Raising a lower bound one operator at a time: one C–N σ bond and two N–H σ bonds of the anion C[N-]CN with its N4–H10 and N4–H11 bonds stretched to 2.65 Å

The anion C₂H₇N₂⁻ (SMILES C[N-]CN, with its heavy atoms numbered from the left), with its N4–H10 and N4–H11 bonds stretched from 1.02 to 2.65 Å. Bond lengths in Å: C3–N4 1.55. We keep 6 electrons in 6 atom-centred combinations of RHF/6-31G* orbitals, and freeze the other 28. They are 1 = p(N4→H11), 2 = s(H11), 3 = p(N4→H10), 4 = s(H10), 5 = sp(C3→N4), 6 = sp(N4→C3).

Let a_p and b_p remove an up and a down electron from orbital p, and E_pq = a_p†a_q + b_p†b_q. Then H = Σ h_pq E_pq + ½ Σ (pq|rs) (E_pq E_rs − δ_qr E_ps) is defined by these rounded integrals, with h_pq = h_qp and (pq|rs) = (qp|rs) = (rs|pq). Any others are set to zero. That can drop small repulsion integrals, apart from their mean field, which we add to h. With that and the rounding, this H is only a model of the active space. Energies are in millihartree.
h11 = −2186, h22 = −1230, h33 = −2172, h44 = −1234, h55 = −1580, h66 = −2550, h12 = 7, h13 = −20, h14 = 10, h15 = 31, h16 = −53, h24 = −3, h25 = −21, h26 = 6, h34 = −15, h35 = 15, h36 = 12, h45 = 33, h46 = −1, h56 = −446
(11|11) = 651, (11|22) = 218, (11|33) = 581, (11|44) = 198, (11|55) = 358, (11|66) = 651, (22|22) = 582, (22|33) = 197, (22|44) = 129, (22|55) = 168, (22|66) = 197, (33|33) = 640, (33|44) = 216, (33|55) = 360, (33|66) = 648, (44|44) = 574, (44|55) = 176, (44|66) = 206, (55|55) = 707, (55|66) = 466, (66|66) = 896
(12|12) = 4, (13|13) = 32, (15|15) = 4, (16|16) = 62, (34|34) = 4, (35|35) = 4, (36|36) = 63, (45|45) = 2, (56|56) = 16
(11|12) = −18, (11|13) = 9, (11|14) = −3, (11|15) = −9, (11|16) = 17, (11|34) = −12, (11|35) = 19, (11|36) = −19, (11|45) = −4, (11|56) = 9, (22|12) = −10, (22|15) = 3, (22|16) = 10, (22|23) = −4, (22|24) = 2, (22|25) = 6, (22|26) = −2, (22|35) = 2, (22|36) = −3, (22|56) = 2, (33|12) = −17, (33|13) = 9, (33|14) = −3, (33|15) = −9, (33|16) = 8, (33|34) = −12, (33|35) = 21, (33|36) = −18, (33|45) = −5, (33|56) = 9, (44|13) = 2, (44|14) = −5, (44|24) = 2, (44|34) = −5, (44|35) = 6, (44|36) = 13, (44|45) = −4, (44|46) = 4, (44|56) = 4, (55|12) = −8, (55|13) = −3, (55|14) = 3, (55|15) = −9, (55|16) = 3, (55|23) = 2, (55|25) = −4, (55|34) = −10, (55|36) = −22, (55|45) = −7, (55|46) = −3, (55|56) = 23, (66|12) = −22, (66|13) = 8, (66|14) = −2, (66|15) = −11, (66|16) = 13, (66|34) = −14, (66|35) = 17, (66|36) = −27, (66|45) = −6, (66|46) = −2, (66|56) = 32
(13|23) = −2, (13|36) = 3, (15|16) = 2, (15|36) = 2, (16|25) = 2, (16|26) = −3, (34|36) = 3, (34|56) = 2, (36|45) = 3, (36|56) = −2, (45|56) = −2

E₀ is the lowest energy of this finite-basis H for 6 electrons with total spin 0. ⟨H⟩ is linear in the moments γ_pq = ⟨E_pq⟩ and Γ(pq|rs) = ⟨E_pq E_rs⟩ − δ_qr γ_ps, the spin-free one- and two-electron reduced density matrices (RDMs). As H is real, we can take the state to be real, with γ_pq = γ_qp and Γ(pq|rs) = Γ(rs|pq) = Γ(qp|sr). Minimizing ⟨H⟩ over all values of the moments that meet a chosen set of necessary conditions is a semidefinite program, and gives a lower bound (the variational 2-RDM method, or bootstrap).

Our operators are the excitations E_pq, the triplet excitations M_pq = √6 b_p†a_q, the singlet pairs S_pq = b_q a_p + b_p a_q, the triplet pairs T_pq = √6 a_q a_p, the hole pairs S† and T†, and c_p = √2 a_p and c†. The square roots only clear fractions. Averaging a state over all directions of its spin leaves γ and Γ unchanged, so we always do so, for trial states too. Then γ and Γ determine the averages of our operators' products. Normal ordering gives
⟨E_pq†E_rs⟩ = δ_pr γ_qs + Γ(qp|rs)
⟨M_pq†M_rs⟩ = 3δ_pr γ_qs − Γ(qp|rs) − 2Γ(qs|rp)
⟨S_pq†S_rs⟩ = Γ(pr|qs) + Γ(ps|qr)
⟨T_pq†T_rs⟩ = Γ(pr|qs) − Γ(ps|qr)
For holes, add 2δ_pq w_rs + 2δ_rs w_pq − δ_ps w_rq − δ_rq w_ps to each Γ(pq|rs), where w = δ − γ.

The N-representability conditions that we impose are:
- Sum rules, two for the number of electrons and one for the total spin: Σ γ_pp = 6, Σ_r Γ(pq|rr) = 5γ_pq and Σ_r Γ(pr|rq) = −γ_pq.
- Box bounds: 0 ≤ γ_pp ≤ 2, 0 ≤ Γ(pp|qq) ≤ 4, and any other γ is within ±1 and Γ within ±2.
- ⟨A†A⟩ ≥ 0 for each single operator A above.
- The square O†O has ⟨O†O⟩ ≥ 0 for every real combination O of the operators in a chosen basis, so that their moment matrix ⟨A†B⟩ is positive semidefinite. It has a block for each type of operator, and the constant 1 counts as type E. Complete blocks give the P (S, T), Q (S†, T†) and G (E, M) conditions.

This H is small enough to diagonalize, so we do that first. To make a trial state, we take the main kets of the exact lowest state, and optimize and round their amplitudes. This trial state, which we don't normalize, gives an upper bound. In its kets, pq creates the singlet pair a_p†b_q† + a_q†b_p†, and pp creates a_p†b_p†.
ψ = 20|12 34 66⟩ + 19|12 34 56⟩ + 11|12 34 55⟩ + 8|12 44 66⟩ + 8|22 34 66⟩ + 6|12 44 56⟩ + 6|22 34 56⟩ + 5|13 24 56⟩ + 5|13 24 66⟩ − 4|12 45 66⟩ + 3|11 34 56⟩ + 3|11 34 66⟩ + 3|12 33 56⟩ + 3|12 33 66⟩ + 3|12 44 55⟩ + 3|13 24 55⟩ + 3|22 34 55⟩ + 2|11 34 55⟩ + 2|12 33 55⟩ + 2|12 46 55⟩ + 2|22 33 66⟩ + |12 36 45⟩ + |16 25 34⟩ + |22 33 56⟩
Its energy is U ≈ −7005.905, and its correlation energy, counted from the determinant of its most occupied natural orbitals, is 229. The orbitals hold 0.95, 1.05, 0.93, 1.05, 0.75 and 1.27 electrons. By the gap we mean U minus the lower bound, and by a gain or loss a rise or fall of the lower bound. We also solve with complete blocks beforehand, and use that bound and E₀ to judge our progress and decide when to stop.

We start from 93 operators, and add 9 by a quick search that, after each solve, takes the candidate with the highest estimated gain per operator. That gives this basis:
Complete blocks: c, c†
Block E: all but E21, E23, E26, E32, E41, E43, E46, E52, E54 and E62
Block M: all but M12, M14, M21, M23, M25, M26, M34, M41, M43, M45, M46, M52, M54, M62 and M64
Block S: all but S14, S23, S25, S26, S45 and S46
Block S†: all but S12†, S14†, S23†, S25†, S26†, S34†, S45† and S46†
Block T: T13, T15, T16, T24, T35, T36, T56
Block T†: T13†, T15†, T16†, T24†, T35†, T36†, T56†
The bound is then −7112.3.

At each step we look for single operators or small groups that would rule out the current minimizer, and shortlist them, mainly by cheap estimates that use ψ. We try each candidate by solving again, and keep the one that raises the bound most per operator. Those that we show or work through are picked afterwards: the winner, and a sample that favours large gains and violations. Choices are made before rounding, and ties or very near ties are broken arbitrarily. Gains, losses and computed bounds follow from the rounded gaps, so a very small gain or loss shows as zero. Moments, matrix entries, weights and other diagnostics are each rounded from unrounded values, so they can disagree in the last digits, or show as zero when small. Numbers are computed in floating point unless they are called proved. Proved bounds are rounded outwards, and the windows between them come from the printed numbers, as do percentages. By the minimizer we mean the optimal moments, taken near their analytic centre if they aren't unique.

In tables, O combines the new operators, and perhaps some already in the basis, so that its square has a negative average at the minimizer.

Steps 1 to 4, showing only what we keep:
step | gap | add | O | ⟨O†O⟩ | in ψ | gain
1 | 106.4 | M21 | M21 + 0.7 M66 | −2.6 | 1.0 | 16.4
2 | 90.0 | S26 | S22 − 0.9 S26 | −6.2 | 0.84 | 11.3
3 | 78.7 | E43 | E44 − 0.9 E33 − 0.9 E43 − 0.9 E65 + 0.8 E66 | −1.2 | 0.57 | 11.5
4 | 67.2 | E21 | E11 − E33 + 0.7 E21 − 0.6 E43 | −0.67 | 0.67 | 10.5

The dual solution is a certificate: it writes ⟨H⟩ as the bound plus nonnegative terms, such as weighted squares. A term's slack is its value in ψ, so the slacks add up to the gap and show where the bound, or ψ, falls short. In a tight certificate, an operator's square can therefore have a large weight only if the operator nearly annihilates ψ. A certificate's split into squares isn't unique, so squares that we quote in different places can come from different splits. If a square averages to −v at the minimizer, forcing it up to zero should raise the bound by about kv²/2, where k is its stiffness. A new operator often gains more than that, since it allows other squares too. One extra solve gives the stiffness of every square: 1/k = gᵀ(∇²Φ)⁻¹g, where g is the gradient of that average with respect to the independent moments, and Φ = −μ Σ log det is the interior-point solver's barrier, summed over the blocks and scalar inequalities, at the central path's point with μ = gap/200.

Step 5. The gap is 56.7. We try 26 candidates, and show 8.
Terms with most slack, taking at most one from each block: the square of E66 + 0.83 E11 + 0.81 E33 − 2.97 + … with weight 239 has 10; the square of c5 − 0.74 c6 − 0.29 c2 + 0.18 c1 + … with weight 42 has 5; the square of S13 + 0.22 S16 − 0.19 S11 − 0.14 S33 + … with weight 24 has 3.8.
The off-diagonal moments that lower the minimizer's energy most, relative to ψ, are γ25 = 0.19 (0.00 in ψ; coefficient −42 in ⟨H⟩, counting every term with this moment), γ45 = −0.11 (−0.04 in ψ; coefficient 66 in ⟨H⟩) and Γ(16|61) = −0.72 (−0.64 in ψ; coefficient 62 in ⟨H⟩).
add | lowest eigenvector of the enlarged matrix | eigenvalue −v | eigenvector's square in ψ | k | kv²/2 | gain
E41 | 0.6 E41 + 0.4 E65 + 0.4 E55 − 0.3 E66 + … | −1.0 | 0.22 | 16 | 8.0 | 5.0
M23 | 0.7 M23 − 0.4 M65 − 0.3 M55 + 0.3 M66 + … | −1.9 | 0.43 | 2.0 | 3.6 | 3.1
M25 | 0.6 M25 − 0.6 M35 + 0.3 M36 + 0.3 M61 + … | −2.0 | 0.45 | 2.1 | 4.2 | 4.1
M41 | 0.6 M41 − 0.5 M65 − 0.3 M55 + 0.2 M66 + … | −1.2 | 0.21 | 2.1 | 1.5 | 3.8
M45 | 0.6 M15 − 0.6 M45 − 0.4 M16 − 0.1 M35 + … | −1.2 | 0.35 | 11 | 7.9 | 4.0
S23 | 0.6 S23 + 0.6 S33 + 0.4 S36 − 0.3 S24 + … | −0.76 | 0.25 | 7.7 | 2.2 | 5.4
S34† | 0.6 S44† + 0.5 S33† + 0.5 S34† − 0.4 S24† + … | −0.34 | 0.090 | 17 | 1.0 | 3.2
S45† | 0.6 S45† + 0.6 S16† + 0.4 S15† + 0.1 S35† + … | −1.0 | 0.22 | 6.2 | 3.1 | 3.2
We keep S23, which takes a singlet pair from s(H11) and p(N4→H10). To see why S13 and S23 go together, note that S13|11 34 56⟩ = S23|12 34 56⟩. These kets have amplitudes 3 and 19 in ψ, so they cancel in S13 − 0.16 S23. Its square averages to 0.10 in ψ, against 0.14 for S13 alone. The new certificate has S23 in the square of S13 − 0.69 S36 + 0.52 S35 − 0.5 S23 + …, with weight 12, and its cross terms with S23 supply −12 of the coefficient −34 of Γ(12|33) in ⟨H⟩.

Step 6. The gap is 51.3. We try 27 candidates, and show 9.
The minimizer has Γ(23|55) = −0.61 (0.00 in ψ; coefficient 4 in ⟨H⟩). For A = M35, B = M25 and C = M36,
⟨A†A⟩ = 3γ55 − 2Γ(33|55) − Γ(35|53) = 1.12
⟨A†B⟩ = −2Γ(23|55) − Γ(25|53) = 1.23, ⟨B†B⟩ = 3γ55 − 2Γ(22|55) − Γ(25|52) = 1.18
⟨A†C⟩ = 3γ56 − 2Γ(33|56) − Γ(35|63) = 1.51, ⟨B†C⟩ = −2Γ(23|65) − Γ(25|63) = −0.60, ⟨C†C⟩ = 3γ66 − 2Γ(33|66) − Γ(36|63) = 2.28
So O = A − 0.8B − 0.6C has ⟨O†O⟩ = −1.7, against 0.86 in ψ.
Adding M25 would give the enlarged matrix the lowest eigenvalue −1.5, whose eigenvector's square has stiffness 2.2, which suggests a gain of 2.5. It gains 2.8.
Other candidates:
add | eigenvector | −v | in ψ | k | kv²/2 | gain
E41 | 0.6 E41 + 0.5 E65 + 0.4 E55 − 0.3 E66 + … | −1.0 | 0.24 | 20 | 10 | 5.2
M45 | 0.6 M15 − 0.6 M45 − 0.4 M16 + 0.1 M55 + … | −1.2 | 0.38 | 12 | 8.6 | 4.7
M46 | 0.6 M15 − 0.6 M46 − 0.4 M16 − 0.2 M36 + … | −1.6 | 0.55 | 2.5 | 3.2 | 3.6
M64 | 0.7 M64 − 0.5 M51 − 0.3 M63 + 0.2 M42 + … | −0.90 | 1.2 | 1.7 | 0.7 | 2.0
S45 | 0.7 S45 + 0.5 S16 + 0.2 S15 + 0.2 S55 + … | −0.78 | 0.43 | 7.0 | 2.1 | 2.6
S45† | 0.6 S45† + 0.6 S16† + 0.4 S15† − 0.2 S44† + … | −1.0 | 0.22 | 7.9 | 4.0 | 4.9
T12 | 0.7 T56 − 0.7 T12 + 0.2 T15 − 0.1 T16 + … | −0.63 | 0.070 | 6.5 | 1.3 | 1.7
T45† | 0.7 T16† + 0.5 T15† + 0.5 T45† + 0.3 T56† + … | −0.43 | 0.34 | 12 | 1.1 | 1.5
We keep E41, which moves an electron from p(N4→H11) to s(H10).

Step 7. The gap is 46.1. We try 26 candidates, and show 7.
(a) The minimizer has γ25 = 0.16 (0.00 in ψ; coefficient −42 in ⟨H⟩) and Γ(25|55) = 0.13 (0.00 in ψ; coefficient −8 in ⟨H⟩). For A = E55, B = E52, C = E56 and D = E61,
⟨A†A⟩ = γ55 + Γ(55|55) = 0.921
⟨A†B⟩ = γ25 + Γ(25|55) = 0.296, ⟨B†B⟩ = γ22 + Γ(25|52) = 0.56
⟨A†C⟩ = γ56 + Γ(55|56) = 1.219, ⟨B†C⟩ = γ26 + Γ(25|56) = 0.093, ⟨C†C⟩ = γ66 + Γ(56|65) = 1.80
⟨A†D⟩ = Γ(16|55) = 0.005, ⟨B†D⟩ = Γ(16|52) = −0.223, ⟨C†D⟩ = Γ(16|56) = 0.003, ⟨D†D⟩ = γ11 + Γ(16|61) = 0.23
So O = A − 0.6B − 0.6C − 0.5D has ⟨O†O⟩ = −0.060, against 0.24 in ψ.
Adding E52 would give eigenvalue −0.18 and stiffness 140, so we expect 2.3. It gains 4.1.
(b) The minimizer has Γ(24|46) = −0.24 (0.00 in ψ; coefficient 0 in ⟨H⟩), Γ(24|45) = −0.13 (0.00 in ψ; coefficient 0 in ⟨H⟩), γ44 = 1.10, Γ(24|42) = −0.82, Γ(45|54) = −0.50, Γ(45|64) = −0.55 and Γ(46|64) = −0.59. For O = E64 + 0.9 E54 + 0.8 E24,
⟨O†O⟩ = [γ44 + Γ(46|64)] + 0.81[γ44 + Γ(45|54)] + 0.64[γ44 + Γ(24|42)] + 1.8Γ(45|64) + 1.6Γ(24|46) + 1.44Γ(24|45) = 0.51 + 0.49 + 0.18 − 0.99 − 0.38 − 0.19 = −0.38, against 0.15 in ψ.
Adding E54 would give eigenvalue −0.27 and stiffness 45, so we expect 1.6. It gains 3.4.
Gains from other candidates: M25 → 2.7; M26 → 2.5; M26, M52 and M62 → 4.4; M34 → 1.3; S34† → 3.5.
We keep E52, which moves an electron from s(H11) to sp(C3→N4).

Step 8. The gap is 42.0. We try 25 candidates.
Terms with most slack: the square of E66 + 0.81 E11 + 0.76 E33 − 2.85 + … with weight 227 has 10; the square of S13 − 0.28 S23 − 0.18 S33 + 0.11 S16 + … with weight 23 has 2.5; the square of M21 − 0.91 M22 + 0.87 M55 + 0.81 M65 + … with weight 10 has 2.3.
Off the diagonal, the energy is lowered most by γ45 = −0.23 (−0.04 in ψ; coefficient 66 in ⟨H⟩), Γ(11|34) = 0.68 (0.46 in ψ; coefficient −24 in ⟨H⟩), Γ(12|66) = 0.71 (0.59 in ψ; coefficient −44 in ⟨H⟩) and Γ(16|61) = −0.72 (−0.64 in ψ; coefficient 62 in ⟨H⟩).
As a check, we then solve for each operator not yet in block E, with these gains: E23 → 2.1; E26 → 2.6; E32 → 1.8; E46 → 1.9; E54 → 3.0; E62 → 2.2.
And for each not yet in block M: M12 → 1.2; M14 → 0.4; M23 → 1.4; M25 → 1.6; M26 → 0.7; M34 → 1.9; M41 → 0.3; M43 → 2.8; M45 → 1.1; M46 → 0.7; M52 → 0.5; M54 → 0.2; M62 → 0.7; M64 → 0.6.
And for each not yet in block S†: S12† → 2.3; S14† → 0.1; S23† → 0.7; S25† → 0.5; S26† → 2.2; S34† → 3.4; S45† → 2.3; S46† → 0.1.
And for each not yet in block T: T12 → 0.3; T14 → 0.1; T23 → 0.1; T25 → 0.0; T26 → 0.1; T34 → 0.1; T45 → 0.2; T46 → 0.6.
And for each not yet in block T†: T12† → 0.7; T14† → 0.2; T23† → 0.0; T25† → 0.0; T26† → 0.2; T34† → 0.5; T45† → 0.3; T46† → 0.3.
The best of these is also the best of our candidates. We keep S34†, which puts a singlet pair into p(N4→H10) and s(H10). Note that S44†|12 33 56⟩ = −S34†|12 34 56⟩. These kets have amplitudes 3 and 19 in ψ, so they cancel in S44† + 0.16 S34†. Its square averages to 0.0033 in ψ, against 0.060 for S44† alone. The new certificate has S34† in the square of S44† + 0.28 S34† + 0.16 S33† + 0.09 S36† + …, with weight 30, and its cross terms with S34† supply 1.6 of the coefficient 6 of Γ(34|63) in ⟨H⟩.

Step 9. The gap is 38.6. We try 26 candidates, and show 7.
Slack in each block or other part of the certificate, leaving out any that rounds to zero: single operators 0.2, E 20.4, M 6.6, S 6.8, S† 2.3, T 0.9, c 1.1, c† 0.3.
The minimizer has Γ(23|55) = −0.63 (0.00 in ψ; coefficient 4 in ⟨H⟩). For A = S25, B = S35 and C = S26,
⟨A†A⟩ = Γ(22|55) + Γ(25|52) = 0.28
⟨A†B⟩ = Γ(23|55) + Γ(25|53) = −0.60, ⟨B†B⟩ = Γ(33|55) + Γ(35|53) = 0.47
⟨A†C⟩ = Γ(22|56) + Γ(25|62) = 0.47, ⟨B†C⟩ = Γ(23|65) + Γ(25|63) = 0.28, ⟨C†C⟩ = Γ(22|66) + Γ(26|62) = 0.83
So O = A + 0.8B − 0.5C has ⟨O†O⟩ = −0.87, against 0.30 in ψ.
Adding S25 would give eigenvalue −0.61 and stiffness 0.73, so we expect 0.1. It gains 2.8.
Other candidates:
add | eigenvector | −v | in ψ | k | kv²/2 | gain
E54 | 0.6 E54 + 0.4 E64 − 0.4 E44 + 0.3 E55 + … | −0.22 | 0.068 | 47 | 1.1 | 3.0
M25 | 0.6 M25 − 0.6 M35 + 0.4 M36 − 0.2 M65 + … | −1.1 | 0.35 | 0.53 | 0.3 | 1.5
M34 | 0.7 M34 + 0.5 M21 − 0.3 M56 − 0.2 M65 + … | −0.70 | 0.11 | 8.3 | 2.0 | 2.4
S45 | 0.6 S45 + 0.5 S55 + 0.4 S36 − 0.3 S66 + … | −0.25 | 0.15 | 10 | 0.3 | 0.6
S26† | 0.6 S26† − 0.4 S36† − 0.4 S66† − 0.3 S22† + … | −0.58 | 0.14 | 13 | 2.2 | 2.3
T25, T26 | 0.6 T25 + 0.6 T35 − 0.4 T26 − 0.3 T36 + … | −0.59 | 0.086 | 0.30 | 0.1 | 0.7
We keep E54, which moves an electron from s(H10) to sp(C3→N4). The operator E54 + 1.3 E64 puts an electron into the bonding combination of sp(C3→N4) and sp(N4→C3), φ5 + 1.3φ6 (where φ_p is orbital p), which already holds 1.98 electrons. So its square averages to only 0.036 in ψ, against 0.63 for E54 alone. The new certificate has E54 in the square of E44 − 0.8 E64 − 0.78 E54 − 0.27 E55 − 0.53 + …, with weight 9.1, and its cross terms with E54 supply 11 of the coefficient 66 of γ45 in ⟨H⟩.

Step 10. The gap is 35.6. We try 26 candidates, and show 8.
The minimizer has Γ(14|32) = 0.38 (−0.06 in ψ; coefficient 0 in ⟨H⟩). For A = M21, B = M34 and C = M33,
⟨A†A⟩ = 3γ11 − 2Γ(11|22) − Γ(12|21) = 0.12
⟨A†B⟩ = −Γ(12|34) − 2Γ(14|32) = −0.44, ⟨B†B⟩ = 3γ44 − 2Γ(33|44) − Γ(34|43) = 0.67
⟨A†C⟩ = −Γ(12|33) − 2Γ(13|32) = 0.12, ⟨B†C⟩ = 3γ34 − 3Γ(33|34) = 1.17, ⟨C†C⟩ = 3γ33 − 3Γ(33|33) = 2.55
So O = A + 0.9B − 0.4C has ⟨O†O⟩ = −0.66, against 0.34 in ψ.
Adding M34 would give eigenvalue −0.55 and stiffness 11, so we expect 1.7. It gains 1.9.
Other candidates:
add | eigenvector | −v | in ψ | k | kv²/2 | gain
E23 | 0.6 E23 + 0.5 E55 − 0.3 E56 + 0.3 E13 + … | −0.65 | 0.22 | 2.7 | 0.6 | 2.8
E32 | 0.5 E55 + 0.5 E32 + 0.4 E42 − 0.3 E41 + … | −0.43 | 0.24 | 1.6 | 0.1 | 2.7
M23 | 0.6 M23 − 0.4 M65 − 0.3 M55 + 0.3 M56 + … | −1.0 | 0.25 | 3.9 | 2.0 | 1.4
M25 | 0.6 M25 − 0.6 M35 + 0.4 M36 − 0.3 M65 + … | −1.2 | 0.36 | 0.41 | 0.3 | 1.4
M45 | 0.7 M65 + 0.3 M45 + 0.3 M35 + 0.3 M56 + … | −0.12 | 0.18 | 26 | 0.2 | 0.3
S45 | 0.5 S45 − 0.5 S35 + 0.4 S13 + 0.3 S36 + … | −0.12 | 0.11 | 39 | 0.3 | 0.5
S26† | 0.6 S26† − 0.5 S36† − 0.4 S66† − 0.3 S22† + … | −0.60 | 0.13 | 12 | 2.2 | 2.0
We keep E23, which moves an electron from p(N4→H10) to s(H11).

Step 11. The gap is 32.8. We try 25 candidates, and show 8.
(a) The minimizer has Γ(15|26) = 0.31 (0.00 in ψ; coefficient 0 in ⟨H⟩). For A = T12† and B = T56†,
⟨A†A⟩ = 6 − 3γ11 − 3γ22 + Γ(11|22) − Γ(12|21) = 0.01
⟨A†B⟩ = Γ(15|26) − Γ(16|25) = 0.29, ⟨B†B⟩ = 6 − 3γ55 − 3γ66 + Γ(55|66) − Γ(56|65) = 0.02
So O = A − B has ⟨O†O⟩ = −0.55, against 0.12 in ψ.
Adding T12† would give eigenvalue −0.42 and stiffness 14, so we expect 1.2. It gains 1.2.
(b) The minimizer has Γ(16|26) = 0.13 (0.00 in ψ; coefficient −6 in ⟨H⟩) and γ22 = 1.09 (1.05 in ψ). For A = S22†, B = S66†, C = S56† and D = S12†,
⟨A†A⟩ = 4 − 4γ22 + 2Γ(22|22) = 0.02
⟨A†B⟩ = 2Γ(26|26) = −0.02, ⟨B†B⟩ = 4 − 4γ66 + 2Γ(66|66) = 0.35
⟨A†C⟩ = 2Γ(25|26) = 0.02, ⟨B†C⟩ = −2γ56 + 2Γ(56|66) = −0.59, ⟨C†C⟩ = 2 − γ55 − γ66 + Γ(55|66) + Γ(56|65) = 1.09
⟨A†D⟩ = −2γ12 + 2Γ(12|22) = −0.34, ⟨B†D⟩ = 2Γ(16|26) = 0.26, ⟨C†D⟩ = Γ(15|26) + Γ(16|25) = 0.33, ⟨D†D⟩ = 2 − γ11 − γ22 + Γ(11|22) + Γ(12|21) = 1.74
So O = A − B − 0.6C + 0.4D has ⟨O†O⟩ = −0.29, against 0.10 in ψ.
Adding S12† would give eigenvalue −0.19 and stiffness 22, so we expect 0.4. It gains 1.8.
Gains from other candidates: E46 → 1.1; M25 → 0.3; M34 → 1.2; M43 → 1.4; M45 → 0.5; M54 → 0.2.
We keep S12†, which puts a singlet pair into p(N4→H11) and s(H11). Note that S22†|11 34 56⟩ = −S12†|12 34 56⟩. These kets have amplitudes 3 and 19 in ψ, so they cancel in S22† + 0.16 S12†. Its square averages to 0.0063 in ψ, against 0.054 for S22† alone. The new certificate has S12† in the square of S22† − 0.49 S16† − 0.28 S15† + 0.23 S12† − 0.13 S66† + …, with weight 27, and its cross terms with S12† supply −3.2 of the coefficient −6 of Γ(16|26) in ⟨H⟩.

Step 12. The gap is 31.0. We try 27 candidates, and show 10.
Off the diagonal, the energy is lowered most by Γ(12|66) = 0.73 (0.59 in ψ; coefficient −44 in ⟨H⟩), Γ(11|34) = 0.60 (0.46 in ψ; coefficient −24 in ⟨H⟩) and Γ(36|63) = −0.68 (−0.63 in ψ; coefficient 63 in ⟨H⟩).
add | eigenvector | −v | in ψ | k | kv²/2 | gain
E62 | 0.6 E62 + 0.4 E52 + 0.4 E55 + 0.3 E44 + … | −0.28 | 0.046 | 2.2 | 0.1 | 1.5
M34 | 0.6 M34 − 0.5 M56 + 0.4 M21 + 0.3 M55 + … | −0.37 | 0.10 | 14 | 1.0 | 1.2
M41 | 0.6 M41 − 0.3 M32 + 0.3 M31 − 0.3 M42 + … | −0.14 | 0.24 | 10 | 0.1 | 0.2
M43 | 0.7 M43 − 0.6 M65 + 0.2 M66 + 0.1 M35 + … | −0.45 | 0.073 | 8.9 | 0.9 | 1.3
M45 | 0.6 M65 + 0.3 M45 + 0.3 M35 − 0.3 M66 + … | −0.11 | 0.15 | 24 | 0.1 | 0.3
S14 | 0.8 S13 − 0.3 S14 + 0.3 S24 − 0.2 S23 + … | −0.10 | 0.045 | 110 | 0.6 | 1.1
S26† | 0.7 S22† − 0.5 S26† + 0.4 S66† + 0.1 S15† + … | −0.27 | 0.10 | 18 | 0.7 | 0.8
S45† | 0.6 S36† + 0.5 S35† + 0.4 S45† − 0.3 S22† + … | −0.12 | 0.10 | 56 | 0.4 | 1.1
T12, T25, T26 | 0.7 T56 − 0.5 T25 + 0.3 T26 − 0.3 T12 + … | −0.20 | 0.049 | 0.32 | <0.1 | 0.3
T46† | 0.9 T56† − 0.4 T36† − 0.2 T46† − 0.2 T35† + … | −0.025 | 0.067 | 220 | 0.1 | 0.1
We keep E62, which moves an electron from s(H11) to sp(N4→C3). The operator E62 + 0.8 E52 puts an electron into the bonding combination of sp(N4→C3) and sp(C3→N4), φ6 + 0.8φ5, which already holds 1.98 electrons. So its square averages to only 0.019 in ψ, against 0.43 for E62 alone. The new certificate has E62 in the square of E52 + 0.99 E62 + 0.25 E61 − 0.6 + …, with weight 15, and its cross terms with E62 supply 7.4 of the coefficient 14 of γ12 in ⟨H⟩.

Step 13. The gap is 29.54. We try 30 candidates, and show 9.
Terms with most slack: the square of E66 + 0.85 E11 + 0.85 E33 − 3.39 + … with weight 305 has 6; the square of S13 − 0.33 S23 + 0.25 S16 − 0.17 S33 + … with weight 19 has 2.4.
(a) The minimizer has Γ(35|64) = −0.37 (−0.21 in ψ; coefficient 0 in ⟨H⟩). For A = M43, B = M65 and C = M66,
⟨A†A⟩ = 3γ33 − 2Γ(33|44) − Γ(34|43) = 0.14
⟨A†B⟩ = −Γ(34|65) − 2Γ(35|64) = 0.43, ⟨B†B⟩ = 3γ55 − 2Γ(55|66) − Γ(56|65) = 0.53
⟨A†C⟩ = −Γ(34|66) − 2Γ(36|64) = −0.04, ⟨B†C⟩ = 3γ56 − 3Γ(56|66) = 0.90, ⟨C†C⟩ = 3γ66 − 3Γ(66|66) = 1.66
So O = A − B + 0.5C has ⟨O†O⟩ = −0.72, against 0.22 in ψ.
Adding M43 would give eigenvalue −0.42 and stiffness 12, so we expect 1.1. It gains 1.31.
(b) The minimizer has Γ(35|64) = −0.37 (−0.21 in ψ; coefficient 0 in ⟨H⟩) and Γ(34|65) = 0.32 (0.41 in ψ; coefficient 4 in ⟨H⟩). For A = S36†, B = S35† and C = S45†,
⟨A†A⟩ = 2 − γ33 − γ66 + Γ(33|66) + Γ(36|63) = 0.27
⟨A†B⟩ = −γ56 + Γ(33|56) + Γ(35|63) = −0.47, ⟨B†B⟩ = 2 − γ33 − γ55 + Γ(33|55) + Γ(35|53) = 0.81
⟨A†C⟩ = Γ(34|65) + Γ(35|64) = −0.06, ⟨B†C⟩ = −γ34 + Γ(34|55) + Γ(35|54) = −0.30, ⟨C†C⟩ = 2 − γ44 − γ55 + Γ(44|55) + Γ(45|54) = 0.48
So O = A + 0.7B + 0.5C has ⟨O†O⟩ = −0.14, against 0.14 in ψ.
Adding S45† would give eigenvalue −0.10 and stiffness 110, so we expect 0.55. It gains 1.46.
Gains from other candidates: M34 → 1.20; M46 → 0.68; M64 → 0.50; S45 and S46 → 1.45; S14† and S23† → 0.84; T45† and T46† → 0.71; T46† → 0.06.
We keep S45†, which puts a singlet pair into s(H10) and sp(C3→N4).

Step 14. The gap is 28.08. We try 29 candidates, and show 7.
Slack by part: E 17.2, M 3.4, S 3.1, S† 2.9, T 1.5.
add | eigenvector | −v | in ψ | k | kv²/2 | gain
E32 | 0.5 E31 − 0.4 E42 + 0.3 E41 − 0.3 E32 + … | −0.074 | 0.073 | 110 | 0.30 | 0.66
M34 | 0.6 M34 + 0.5 M21 − 0.3 M63 − 0.2 M53 + … | −0.18 | 0.10 | 22 | 0.36 | 0.50
M43 | 0.7 M43 − 0.3 M21 − 0.3 M65 + 0.3 M35 + … | −0.12 | 0.087 | 16 | 0.12 | 0.20
S14 | 0.8 S13 + 0.3 S24 − 0.3 S14 + 0.3 S33 + … | −0.10 | 0.045 | 100 | 0.50 | 0.89
S45 | 0.6 S13 − 0.4 S35 + 0.3 S45 + 0.3 S11 + … | −0.029 | 0.068 | 130 | 0.05 | 0.08
S46† | 0.6 S46† + 0.4 S45† + 0.4 S33† + 0.3 S36† + … | −0.11 | 0.017 | 49 | 0.30 | 0.38
T25†, T26† | 0.7 T56† + 0.5 T26† + 0.4 T25† − 0.2 T36† + … | −0.047 | 0.029 | 120 | 0.13 | 0.13
We keep S14, which takes a singlet pair from p(N4→H11) and s(H10).

Step 15. The gap is 27.19. We try 34 candidates, and show 7.
add | eigenvector | −v | in ψ | k | kv²/2 | gain
E26 | 0.6 E25 − 0.5 E26 + 0.2 E61 + 0.2 E56 + … | −0.074 | 0.044 | 110 | 0.30 | 0.51
E32 | 0.6 E31 + 0.4 E41 − 0.3 E42 − 0.3 E32 + … | −0.068 | 0.066 | 150 | 0.35 | 0.76
M12, M43 | 0.7 M43 + 0.5 M12 − 0.2 M11 − 0.2 M15 + … | −0.23 | 0.072 | 26 | 0.69 | 1.27
M34 | 0.6 M34 + 0.6 M21 − 0.3 M63 − 0.2 M53 + … | −0.18 | 0.094 | 19 | 0.31 | 0.45
M43 | 0.7 M43 + 0.3 M21 − 0.3 M65 + 0.2 M66 + … | −0.13 | 0.11 | 19 | 0.16 | 0.27
M62 | 0.5 M66 − 0.4 M65 + 0.3 M53 + 0.2 M62 + … | −0.022 | 0.094 | 130 | 0.03 | 0.17
S25 | 0.6 S25 − 0.4 S26 + 0.3 S56 − 0.3 S55 + … | −0.089 | 0.021 | 73 | 0.29 | 0.61
We keep E32, which moves an electron from s(H11) to p(N4→H10).

With 15 operators added, the bound is −7032.34 and the gap is 26.43. We stop here, because little is left to gain in this way.

To judge what completing one block would gain, we can add up kv²/2 over the negative eigenvectors that it would have at the last minimizer:
block | lowest eigenvalue | Σ kv²/2 | gain
E | −0.081 | 0.46 | 0.80
M | −0.28 | 1.8 | 2.55
S | −0.12 | 0.45 | 0.92
S† | −0.13 | 0.41 | 0.84
T | −0.054 | 0.07 | 0.47
T† | −0.075 | 0.25 | 0.26
Completing every block, which gives all of P, Q and G, would leave a gap of 22.27. Adding the T1 and T2 conditions as well, ⟨O†O + OO†⟩ ≥ 0 for every cubic O, would leave 11.79.

To see which of the first 14 choices still matter, we take each out of the final basis in turn:
operators | gain when added | loss if removed now
M21 | 16.4 | 1.87
S26 | 11.3 | 0.03
E43 | 11.5 | 9.8
E21 | 10.5 | 8.2
S23 | 5.4 | 1.06
E41 | 5.2 | 1.81
E52 | 4.1 | 5.1
S34† | 3.4 | 4.1
E54 | 3.0 | 1.08
E23 | 2.8 | 0.63
S12† | 1.8 | 1.81
E62 | 1.5 | 1.54
S45† | 1.46 | 1.15
S14 | 0.89 | 0.99

The sum-of-squares certificate for the conditions that we chose, rounded to rational numbers and verified in exact arithmetic, proves E₀ ≥ −7032.34. These are some of its main squares:
weight | operator | slack
499 | E66 + 0.66 E33 + 0.61 E11 − 3.09 + … | 3.9
275 | E55 + 0.51 E65 − 0.31 E56 − 1.34 + … | 1.7
71 | M65 + 0.9 M55 + 0.62 M11 + 0.59 M33 + … | 0.9
33 | S56† + 0.62 S55† + 0.59 S66† + 0.29 S11† + … | 0.6
17 | S66 − 0.81 S56 + 0.69 S33 + 0.58 S11 + … | 0.5
7.4 | M44 + 0.95 M33 + 0.72 M22 + 0.7 M11 + … | 0.7
The operator E55 − 0.8 E56 takes an electron from the antibonding combination of sp(C3→N4) and sp(N4→C3), φ5 − 0.8φ6, which holds only 0.04 electrons. So its square averages to only 0.068 in ψ, against 1.0 for E55 alone.

With the trial state, we have proved −7032.34 ≤ E₀ ≤ −7005.90, a window of 26.44, or 12% of ψ's correlation energy. Our earlier diagonalization gave E₀ ≈ −7016.47, so the lower bound is off by 15.87 and the upper by 10.57.